Casimir inequalities for a spin-(½, ½, 2, 5/2) Heisenberg strip with four sites, one triangle and one pendant spin per cell

Each cell n ∈ ℤ has spins aₙ, bₙ, cₙ and dₙ of lengths ½, ½, 2 and 5/2 (ħ = 1), and

H = Σₙ [3 (aₙ·bₙ + bₙ·cₙ + cₙ·aₙ₊₁) + 4 aₙ·cₙ + 6 cₙ·dₙ].

Bound the ground-state energy per cell, e, in exact rationals by adding angular momenta.

Bounds and percentage ranges are rounded outwards (lower ends down, upper ends up), but a fraction's decimal after ≈ is rounded to the nearest. The gap and percentages come from the printed bounds.

Averaged over n, let x = ⟨aₙ·bₙ⟩, y = ⟨aₙ·cₙ⟩, z = ⟨bₙ·cₙ⟩, u = ⟨cₙ·dₙ⟩ and v = ⟨cₙ·aₙ₊₁⟩, so that e = 3x + 4y + 3z + 6u + 3v. A block here is two groups of spins, with one coupling inside each and one between them. The pairs in a group of total length A add up to [A(A + 1) − Σs(s + 1)]/2, and groups of lengths A ≥ B have a scalar product in [−B(A + 1), AB]. A block's lowest level is a linear inequality on the means, and a linear program combines these.

Single bonds give x ≥ −3/4, y ≥ −3/2, z ≥ −3/2, u ≥ −7 and v ≥ −3/2, so e ≥ −9/4 − 6 − 9/2 − 42 − 9/2 = −237/4 = −59.25.

Blocks of three spins:
- With a₁ + b₁ of length 0 or 1, c₁·(a₁ + b₁) + 3 a₁·b₁ is at least 0 − 9/4 = −9/4 or −3 + 3/4 = −9/4, so 3x + y + z ≥ −9/4 (the last optimum had −21/4).
- c₁·(a₁ + d₁) ≥ −2×(3 + 1), so y + u ≥ −8 (was −17/2).
- a₂·(c₁ + c₂) ≥ −½×(4 + 1), so y + v ≥ −5/2 (was −3).
- c₁·(b₁ + d₁) ≥ −2×(3 + 1), so z + u ≥ −8 (was −17/2).
- c₁·(d₁ + a₂) ≥ −2×(3 + 1), so u + v ≥ −8 (was −17/2).
Then e = (3x + y + z) + 2(y + u) + (y + v) + 2(z + u) + 2(u + v) ≥ −9/4 − 16 − 5/2 − 16 − 16 = −211/4 = −52.75. An optimal point is x = 1/12, y = −5/4, z = −5/4, u = −27/4, v = −5/4.

Blocks of four spins:
- c₁·(b₁ + d₁ + a₂) ≥ −2×(7/2 + 1), so z + u + v ≥ −9 (was −37/4).
Then e = (3x + y + z) + 3(y + u) + 2(z + u + v) + (u + v) ≥ −9/4 − 24 − 18 − 8 = −209/4 = −52.25. An optimal point is x = −1/12, y = −1, z = −1, u = −7, v = −1. Such blocks of five or six gain nothing in x, y, z, u and v alone.

Bring in the uncoupled p = ⟨bₙ·dₙ⟩ and q = ⟨aₙ·dₙ⟩, which must cancel in the end:
- With a₁ + b₁ + d₁ of length 3/2, 5/2 or 7/2, 7 c₁·(a₁ + b₁ + d₁) + 4 (a₁·b₁ + a₁·d₁ + b₁·d₁) is at least −63/2 − 13 = −89/2, −49 − 3 = −52 or −63 + 11 = −52, so 4x + 7y + 7z + 7u + 4p + 4q ≥ −52.
- With a₁ + b₁ of length 0 or 1, −2 d₁·(a₁ + b₁) + 5 a₁·b₁ is at least 0 − 15/4 = −15/4 or −5 + 5/4 = −15/4, so 5x − 2p − 2q ≥ −15/4.
- c₁·(a₁ + d₁ + a₂) ≥ −2×(7/2 + 1), so y + u + v ≥ −9.
Then e = (3/14)(4x + 7y + 7z + 7u + 4p + 4q) + (3/7)(5x − 2p − 2q) + (3/2)(y + u) + (y + u + v) + (3/2)(z + u + v) + (1/2)(u + v) ≥ −78/7 − 45/28 − 12 − 9 − 27/2 − 4 = −205/4 = −51.25. An optimal point is x = 1/4, y = −1, z = −1, u = −7, v = −1, p = 5/4, q = 5/4.

All two-group blocks of up to six among seven consecutive spins (ordered a₁, b₁, c₁, d₁, a₂, …), with 24 unknowns, stay at −205/4. The uncoupled p and q were picked with hindsight, by trying subsets of the means in this program's certificate.

From above, take products of blocks in which two groups at full length are coupled to their least total spin. The projection theorem gives the moments, and a bond between blocks has their product. Periods of 1 and 2 cells were searched.
- Single spins, repeated every cell: point a₁, b₁, d₁ up and c₁ down. Then x = 1/4, y = −1, z = −1, u = −5 and v = −1, so e ≤ −157/4 = −39.25.
- Pairs, repeated every cell: couple d₁ with c₁ to total spin ½, pointing up, so that ⟨c₁·d₁⟩ = −7, ⟨dᶻ₁⟩ = 7/6 and ⟨cᶻ₁⟩ = −2/3; point a₁, b₁ up. Then x = 1/4, y = −1/3, z = −1/3, u = −7 and v = −1/3, so e ≤ −535/12 ≈ −44.5833.
- Up to five spins, repeated every cell: couple a₁ + b₁ + d₁ (spin 7/2) with c₁ to total spin 3/2, pointing up, so that, for example, ⟨a₁·c₁⟩ = −9/7, ⟨c₁·d₁⟩ = −45/7, ⟨aᶻ₁⟩ = 27/70, ⟨dᶻ₁⟩ = 27/14 and ⟨cᶻ₁⟩ = −6/5. Then x = 1/4, y = −9/7, z = −9/7, u = −45/7 and v = −81/175, so e ≤ −4821/100 = −48.21.

Numerically, locally translation-invariant density matrices on 7 spins certify e ≥ −49.527 (4 s for the best cluster tried), and a matrix-product state of bond dimension 32 certifies e ≤ −49.386 (1 s). The gap between the rational bounds −205/4 and −4821/100 is 3.04, about 6.2% of |e| ≈ 49.386. By the numerical bounds, the rational lower bound's own error is 56 to 62% of that gap.

The matrix-product state has x = 0.2373, y = −1.0669, z = −1.0929, u = −6.6177, v = −0.9487, p = 1.2024 and q = 1.1619 (uncertified). Its excess over −205/4 is the sum of each inequality's slack times its multiplier:

inequality | slack | multiplier | product
4x + 7y + 7z + 7u + 4p + 4q ≥ −52 | 0.9639 | 3/14 | 0.2066
5x − 2p − 2q ≥ −15/4 | 0.2079 | 3/7 | 0.0891
y + u ≥ −8 | 0.3154 | 3/2 | 0.4731
y + u + v ≥ −9 | 0.3667 | 1 | 0.3667
z + u + v ≥ −9 | 0.3407 | 3/2 | 0.5111
u + v ≥ −8 | 0.4336 | 1/2 | 0.2168

These products, from the rounded means, add up to 1.8634.

With coupling J on the x, z and v bonds, e = Jx + 4y + Jz + 6u + Jv. Keep to coupled pairs. Other blocks then matter too:
- With a₁ + c₁ of length 3/2 or 5/2, 5 b₁·(a₁ + c₁) + a₁·c₁ is at least −25/4 − 3/2 = −31/4 or −35/4 + 1 = −31/4, so 5x + y + 5z ≥ −31/4.
- a₂·(c₁ + b₂) ≥ −½×(5/2 + 1), so x + v ≥ −7/4.

J | optimal x, y, z, u, v | e ≥
0 to 6 | −1/12, −1, −1, −7, −1 | −46 − (25/12)J
6 to 9 | −1/12, −1, −1, −13/2, −3/2 | −43 − (31/12)J
9 to 14 | 1/20, −1, −7/5, −61/10, −3/2 | −203/5 − (57/20)J
14 to 24 | −1/4, −1/4, −5/4, −25/4, −3/2 | −77/2 − 3J